Bounds on the addition energy of a 2×3 ladder in the Hubbard model

The six sites have one orbital each, and the seven bonds are 1–2–3, 4–5–6, 1–4, 2–5 and 3–6. The Hamiltonian is H = −t Σ hᵢⱼ + U Σ nᵢ↑nᵢ↓, where hᵢⱼ = Σσ (c†ᵢσ cⱼσ + h.c.) hops along a bond. Here t = 1 and U = 6, so energies are in units of t.

E(N) is the lowest energy of this finite lattice model with N electrons and any spin. We bound Δ = E(6) + E(4) − 2E(5).

Bounds are rounded outwards (lower ones down, upper ones up). Differences and percentages come from the printed numbers.

The one-electron levels are ±2.4142, ±1 and ±0.4142, so five free electrons leave an open shell, with one in the orbital at −0.4142. Site by site, the frontier orbital is (0.35, 0.50, 0.35, −0.35, −0.50, −0.35) at −0.4142.

energy | N = 4 | N = 5 | N = 6 | second difference
free electrons | −6.8284 | −7.2426 | −7.6568 | 0.0000
least interaction energy | 0 | 0 | 0 | 0
best determinant found (upper bounds) | −3.913 | −2.993 | −2.179 | −0.106
numerical eigenvector (upper bounds) | −4.813 | −3.860 | −2.730 | 0.177

The numerical eigenvectors have spins 0, 1/2 and 0. To prove Δ > 0, lower bounds on E(4) and E(6) must add up to more than 2×(−3.860) = −7.720. For each N we minimize ⟨H⟩ over moments for which ⟨A†B⟩ is a positive semidefinite matrix and ⟨A†(Σnᵢ − N)⟩ = 0, averaging over the four permutations of the sites that preserve H, and verify the dual solution in interval arithmetic. For N = 5 every multiplet has a member with total Sᶻ = ½, so that is fixed too. At odd N, operators that lead to an impossible sector are set to annihilate the state. Rung 0 draws A and B from 1, cᵢσ, nᵢ, nᵢ↑nᵢ↓, cᵢ↑cᵢ↓ and the spins Sᵢ, and each later rung adds a family, all together with adjoints, spin-rotated images and i ↔ j.

rung | added | most moments | seconds | E(4) ≥ | E(5) ≥ | E(6) ≥ | Δ ≥ | Δ ≤
0 | – | 72 | 0.2 | −6.829 | −7.243 | −7.657 | −6.766 | 6.943
1 | nᵢ↓cᵢ↑ on the 6 sites | 100 | 0.2 | −5.684 | −4.985 | −3.403 | −1.367 | 2.427
2 | Sᶻᵢcⱼ↑ + S⁻ᵢcⱼ↓ on the 7 bonds | 209 | 0.3 | −5.121 | −4.428 | −2.998 | −0.399 | 1.313
3 | Sᶻᵢcₖ↑ + S⁻ᵢcₖ↓ on the 6 pairs i, k two bonds apart | 352 | 0.5 | −5.042 | −4.267 | −2.837 | −0.159 | 0.991
4 | S⁺ᵢcⱼ↓ on the 7 bonds | 512 | 1.1 | −5.033 | −4.223 | −2.837 | −0.150 | 0.903
5 | Sᵢ×Sⱼ on the 7 bonds | 530 | 1.2 | −5.033 | −4.223 | −2.837 | −0.150 | 0.903
6 | nᵢcⱼ↑ on the 7 bonds | 743 | 2.2 | −4.995 | −4.166 | −2.832 | −0.107 | 0.789
7 | c†c and cc on all 15 pairs (the D, Q and G conditions) | 905 | 3.4 | −4.940 | −4.132 | −2.811 | −0.031 | 0.721
8 | the spin-½ parts of c†cc, one factor per site, on the 10 connected triples | 1787 | 23 | −4.846 | −4.014 | −2.776 | 0.098 | 0.485

Rung 8 is the first to prove Δ > 0. By the last, five electrons are favoured over both 4 and 6 for every chemical potential between −3.860 + 4.846 = 0.986 and −2.776 + 3.860 = 1.084. Rung 7 shows that the determinants' −0.106 is too low. The last brackets on the three energies are 0.033, 0.154 and 0.046 wide, which makes that on Δ 0.387 wide, or 219% of the trial states' |Δ|.

Rung 8 gives these bounds when it is told less about the sector.

rung 8 with | E(4) ≥ | E(5) ≥ | E(6) ≥ | Δ ≥ | Δ ≤
no condition on Sᶻ | −4.846 | −4.074 | −2.776 | 0.098 | 0.605
only ⟨Σnᵢ⟩ = N | −4.849 | −4.083 | −2.776 | 0.095 | 0.623

These are some of the last rung's uncertified moments, with the symmetry-averaged trial states' in brackets.

moment | N = 4 | N = 5 | N = 6
⟨n₁⟩ | 0.716 (0.725) | 0.844 (0.852) | 1.000 (1.000)
⟨n₂⟩ | 0.569 (0.549) | 0.811 (0.797) | 1.000 (1.000)
Σ⟨nᵢ↑nᵢ↓⟩ | 0.130 (0.142) | 0.210 (0.250) | 0.345 (0.342)

Around other electron numbers, rung 8 gives:

N | E(N) ≥ | E(N) ≤ | Δ ≥ | trial Δ | Δ ≤
2 | −4.297 | −4.296 | – | – | –
3 | −4.896 | −4.895 | 0.647 | 0.681 | 0.683
4 | −4.846 | −4.813 | 0.716 | 0.871 | 0.937
5 | −4.014 | −3.860 | 0.098 | 0.177 | 0.485
6 | −2.776 | −2.730 | 3.432 | 3.740 | 3.832
7 | 1.986 | 2.140 | 0.098 | 0.177 | 0.485
8 | 7.154 | 7.187 | 0.716 | 0.871 | 0.937
9 | 13.104 | 13.105 | – | – | –